Partition function of an Ising antiferromagnet on a Möbius ladder of 7 rungs

Spins σ = ±1 on sites a to n have H = −ΣJσσ′ over 21 bonds.
J = −1: ab, an, bi, cd, de, dk, el, fm, gn, jk, kl, mn
J = −2: ah, bc, cj, ef, fg, gh, hi, ij, lm
Bound ln Z at kT = 3.

Bounds are rounded outwards (lower ones down, upper ones up), and the gaps between them come from the printed numbers.

As a trial state, keep only the tree ah, bc, cd, cj, ef, fg, fm, gh, gn, hi, ij, jk, lm. Correlations multiply along it, with t₁ = tanh(1/3) = 0.3215 and t₂ = tanh(2/3) = 0.5828, so the other bonds' J⟨σσ⟩ are: ab via hijc, t₂⁵; an via hg, t₁t₂²; bi via cj, t₂³; de via cjihgf, t₁t₂⁶; dk via cj, t₁²t₂; el via fm, t₁t₂²; kl via jihgfm, t₁²t₂⁵; mn via fg, t₁²t₂. Gibbs–Bogoliubov adds (2t₁²t₂ + 2t₁t₂² + t₂³ + t₂⁵ + t₁²t₂⁵ + t₁t₂⁶)/T to 14 ln 2 + 9 ln cosh(2/3) + 4 ln cosh(1/3), so ln Z ≥ 11.997. Retuning the tree's correlations gives 12.118, with fm moving most, to −0.56.

If a random tree contains each bond with probability ρ, then H is the mean of tree models with couplings J/ρ, and convexity bounds ln Z from above. With the two trees
ah, an, bc, bi, de, ef, el, fg, hi, ij, jk, kl, mn
ab, ah, cd, cj, dk, ef, fg, fm, gh, gn, hi, ij, lm
equally likely, ln Z ≤ 14 ln 2 + 11 ln cosh(2/3) + 2 ln cosh(4/3) ≤ 13.402. Weighting all spanning trees by Π|J| makes ρ = |J| times the effective resistance: it runs from about 0.45 on bi to about 0.75 on lm. The unrounded values give 13.328.

Any n sites can hold Σρ ≤ n − 1, and within that limit the best ρ evens out |J|/ρ. Taking the densest part each time, and then contracting it, gives the bonds among a, b, c, h, i, j, with Σ|J| = 12 for five tree bonds; then the rest, with Σ|J| = 18 for eight tree bonds. So ln Z ≤ 14 ln 2 + 5 ln cosh(4/5) + 8 ln cosh(3/4) ≤ 13.224, whatever the signs.

Splitting Z by the relative signs of some spins merges them into one, which feels the sum of their fields. Each line bounds one branch's ln Z with its own best ρ, after any constant ΣJσσ′/T among the merged spins.
a = i: field −2b − 4h − 2j − n; 13 ln 2 + ln cosh(4/3) + 3 ln cosh(8/9) + 8 ln cosh(3/4) ≤ 12.8402
a = −i: field 2j − n; 13 ln 2 + 12 ln cosh(2/3) ≤ 11.5007
a = i = c: field −4b − d − 4h − 4j − n; 12 ln 2 + 3 ln cosh(4/3) + 8 ln cosh(3/4) ≤ 12.506
a = i = −c: field d − 4h − n; 12 ln 2 + ln cosh(4/3) + 6 ln cosh(13/18) + 2 ln cosh(2/3) + ln cosh(1/3) ≤ 10.940
a = −i = c: field −2b − d − n; 12 ln 2 + 7 ln cosh(2/3) + 3 ln cosh(5/9) + ln cosh(1/3) ≤ 10.266
a = −i = −c: field 2b + d + 4j − n; 12 ln 2 + ln cosh(4/3) + 10 ln cosh(2/3) ≤ 11.100
a = i = c = g: field −4b − d − 2f − 6h − 4j − 2n; 11 ln 2 + ln cosh(2) + 2 ln cosh(4/3) + 7 ln cosh(16/21) ≤ 12.226
a = i = c = −g: field −4b − d + 2f − 2h − 4j; 11 ln 2 + 2 ln cosh(4/3) + 6 ln cosh(13/18) + ln cosh(2/3) + ln cosh(1/3) ≤ 10.747
a = i = −c = g: field d − 2f − 6h − 2n; 11 ln 2 + ln cosh(2) + 5 ln cosh(11/15) + 2 ln cosh(2/3) + ln cosh(1/3) ≤ 10.658
a = i = −c = −g: field d + 2f − 2h; 11 ln 2 + 7 ln cosh(2/3) + 2 ln cosh(1/3) ≤ 9.187
a = −i = c = g: field −2b − d − 2f − 2h − 2n; 11 ln 2 + 5 ln cosh(11/15) + 4 ln cosh(2/3) + ln cosh(1/3) ≤ 9.748
a = −i = c = −g: field −2b − d + 2f + 2h; 11 ln 2 + 8 ln cosh(2/3) + 2 ln cosh(1/3) ≤ 9.394
a = −i = −c = g: field 2b + d − 2f − 2h + 4j − 2n; 11 ln 2 + ln cosh(4/3) + 7 ln cosh(16/21) + 2 ln cosh(2/3) ≤ 10.609
a = −i = −c = −g: field 2b + d + 2f + 2h + 4j; 11 ln 2 + ln cosh(4/3) + 6 ln cosh(13/18) + 2 ln cosh(2/3) + ln cosh(1/3) ≤ 10.247
The table sums Z over these branches and those of further splits, giving each its own retuned tree for the lower bound. The spins are picked greedily for the upper bound, in an untimed search. Gaps are relative to ln Z − 14 ln 2, which by enumeration is 2.807.
spins merged | ln Z ≥ | ln Z ≤ | gap | time
ai | 12.173 | 13.073 | 32% | 0.1 s
aic | 12.207 | 12.951 | 27% | 0.3 s
aicg | 12.322 | 12.901 | 21% | 0.4 s
aicge | 12.421 | 12.722 | 11% | 0.6 s
aicgek | 12.476 | 12.602 | 4.5% | 0.6 s
aicgekm | 12.510 | 12.511 | 0.036% | 0.3 s

Of seven rings of 4 bonds, none is frustrated. Enumeration gives the levels −30 (×2), −24 (×6), −22 (×14), −20 (×38), … and ln Z = 12.511. Bethe's choice ρ = 1 gives 12.226, which the bounds already show to be too low. At other temperatures, without branching, ln Z is bounded as follows.
T | tree ≥ | exact | reweighted ≤
12 | 9.84 | 9.87 | 9.95
6 | 10.26 | 10.38 | 10.65
3/2 | 20.77 | 20.82 | 21.29
3/4 | 40.69 | 40.69 | 40.73